Two protons and two neutrons in the 0d5/2 shell with pairing and a quadrupole force: bounds on the lowest I = 0, T = 0 level

Two protons and two neutrons occupy one j = 5/2 orbit, a finite basis of 12 states, as in the simplest model of ²⁰Ne on a ¹⁶O core. In MeV,
H = −2 n₀ − 0.66 n₁ − 0.1 n₂ + 0.41 n₃ + 0.5 n₄ − 0.36 n₅,
where n_J counts the pairs of angular momentum J = 0, …, 5 (isospin 1 for even J, 0 for odd). The pair energies are those of a quadrupole–quadrupole attraction, rounded, with a further 1 MeV of attraction for J = 0. Bound E, the lowest of the two levels with total spin I = 0 and isospin T = 0.

Bounds are rounded outwards (lower ones down, upper ones up), and the certificate's collected terms down. Gaps and percentages come from the printed numbers.

⟨H⟩ depends only on the mean n_J ≥ 0, so minimizing it under any conditions that every state obeys bounds E from below. There are 4·3/2 = 6 pairs, so E ≥ 6·(−2) = −12. Written as a sum over pairs, T² fixes Y = n₀ + n₂ + n₄ at T(T + 1)/2 + 3·4·2/8 = 3. Likewise I² fixes X = 2 n₁ + 6 n₂ + 12 n₃ + 20 n₄ + 30 n₅ at I(I + 1) + 4·2·j(j + 1) = 70. These sum rules give −7.30, at n₀ = 3, n₁ = 5/7 and n₅ = 16/7.

The square of the rank-k multipole operator (k = 2, …, 5) can't be negative. Recoupled into pairs, it is G_k = 4 + 2 Σ R_k(J) n_J ≥ 0, with R_k(J) = −6(−1)^J{5/2 5/2 J; 5/2 5/2 k} (a 6j symbol). The isovector one (k ≥ 1) is G′_k = 12 + 2 (Σ_(J even) − 3 Σ_(J odd)) R_k(J) n_J ≥ 0. The SO(5) quasi-spin Casimir gives n₀ = [(4 − v)(14 − v)/4 + t(t + 1)]/6 at seniority v and reduced isospin t. State counting allows (v, t) = (0, 0) and (4, 0), with n₀ = 7/3 and 0, so n₀ ≤ 7/3.

Of these 10 inequalities the minimum violates three. Each step imposes the violated one that raises the bound most. Bounds come from the unrounded minima.
1. G₃ = 4 − (210 n₀ + 66 n₁ − 87 n₂ − 79 n₃ + 95 n₄ − 25 n₅)/105 is −40/21 there. Imposing G₃ ≥ 0 gives E ≥ −5.98, at n₀ ≈ 2.279, n₁ ≈ 0.8687, n₂ ≈ 0.7207 and n₅ ≈ 2.131. In its place, n₀ ≤ 7/3 would give −6.08 and G₅ (which was −0.97) would give −6.55.
Now all 10 hold. For a certificate, subtract the conditions with rounded multipliers, collect terms, and give all 6 pairs the lowest coefficient:
H ≥ H − 0.695 G₃ + 0.409 (Y − 3) + 0.0108 (X − 70)
≥ −4.763 − 0.201 n₀ − 0.202 n₁ − 0.203 n₂ + 0.016 n₃ + 1.753 n₄ − 0.202 n₅
≥ −4.763 − 6·0.203 ≥ −5.99. The unrounded certificate, which isn't printed, proves the stronger −5.98.
Leaving out one group at a time, the linear program falls to −6.08 without the odd-rank G_k, and can spare seniority, the G′_k or the even-rank G_k.

Trial states in this sector bound E from above. The one of seniority 0, with n_J ≈ 2.33, 0.43, 0.24, 1.00, 0.43, 1.57, gives E ≤ −4.91. One of greatest G₂, with n_J ≈ 1.97, 0.86, 0.99, 0.14, 0.04, 2.00, gives E ≤ −5.24. The best I = 0, T = 0 vector in 29 determinants (7 ms), with n_J ≈ 2.17, 0.73, 0.71, 0.36, 0.13, 1.92, gives E ≤ −5.364. The best vector's excess of 0.626 MeV over −5.99 comes from the certificate's terms (multiplier times value in the unrounded state), led by 0.695·0.407 for G₃ (45%), 1.956·0.126 for n₄ (39%) and 0.219·0.358 for n₃ (13%). The other 3% is rounding and smaller terms.

For O of the form a†a†a† (T1) or a†a†a (T2), the three-body terms of O†O + OO† ≥ 0 cancel, which leaves 25 matrix conditions on the n_J, of size ≤ 6. Step 1 violates nine, above all T2 at rank 1/2 and isospin 1/2. That one implies −82 n₀ − 94 n₁ + 181 n₂ + 236 n₃ − 54 n₄ + 28 n₅ ≥ 0, where step 1 has −78, and this cut alone gives −5.71. With all 25, a minimum (uncertified) has n_J ≈ 2.15, 0.77, 0.77, 0.27, 0.08, 1.97.
conditions | E ≥ | gap | time
sum rules | −7.30 | 36% | <1 ms
linear program | −5.98 | 12% | <1 ms
+ T1 | −5.98 | 12% | 10 ms
+ T2 | −5.433 | 1.3% | 30 ms
Gaps to the upper bound are shares of the 5.325 MeV of binding below −0.039, the mean energy of all T = 0 states. So −5.433 ≤ E ≤ −5.364 MeV, with the lower bound from the T2 row, whose own certificate isn't printed.

Nearby spins have these numbers of levels, two lower bounds and upper bound.
I | levels | linear program | + T1, T2 | E ≤
0 | 2 | −5.98 | −5.44 | −5.36
2 | 3 | −4.18 | −4.09 | −3.74
3 | 1 | −1.66 | −1.29 | 0.47
4 | 3 | −3.86 | −3.54 | −2.43
5 | 1 | −1.33 | −0.80 | 0.47
6 | 2 | −0.91 | −0.37 | −0.14
8 | 1 | 0.14 | 0.76 | 0.77
The lowest T = 0 level lies at or below −5.36. Run on all 7 possible spins, the linear program proves that it has I = 0, the least bound among the rest being −4.18 at I = 2.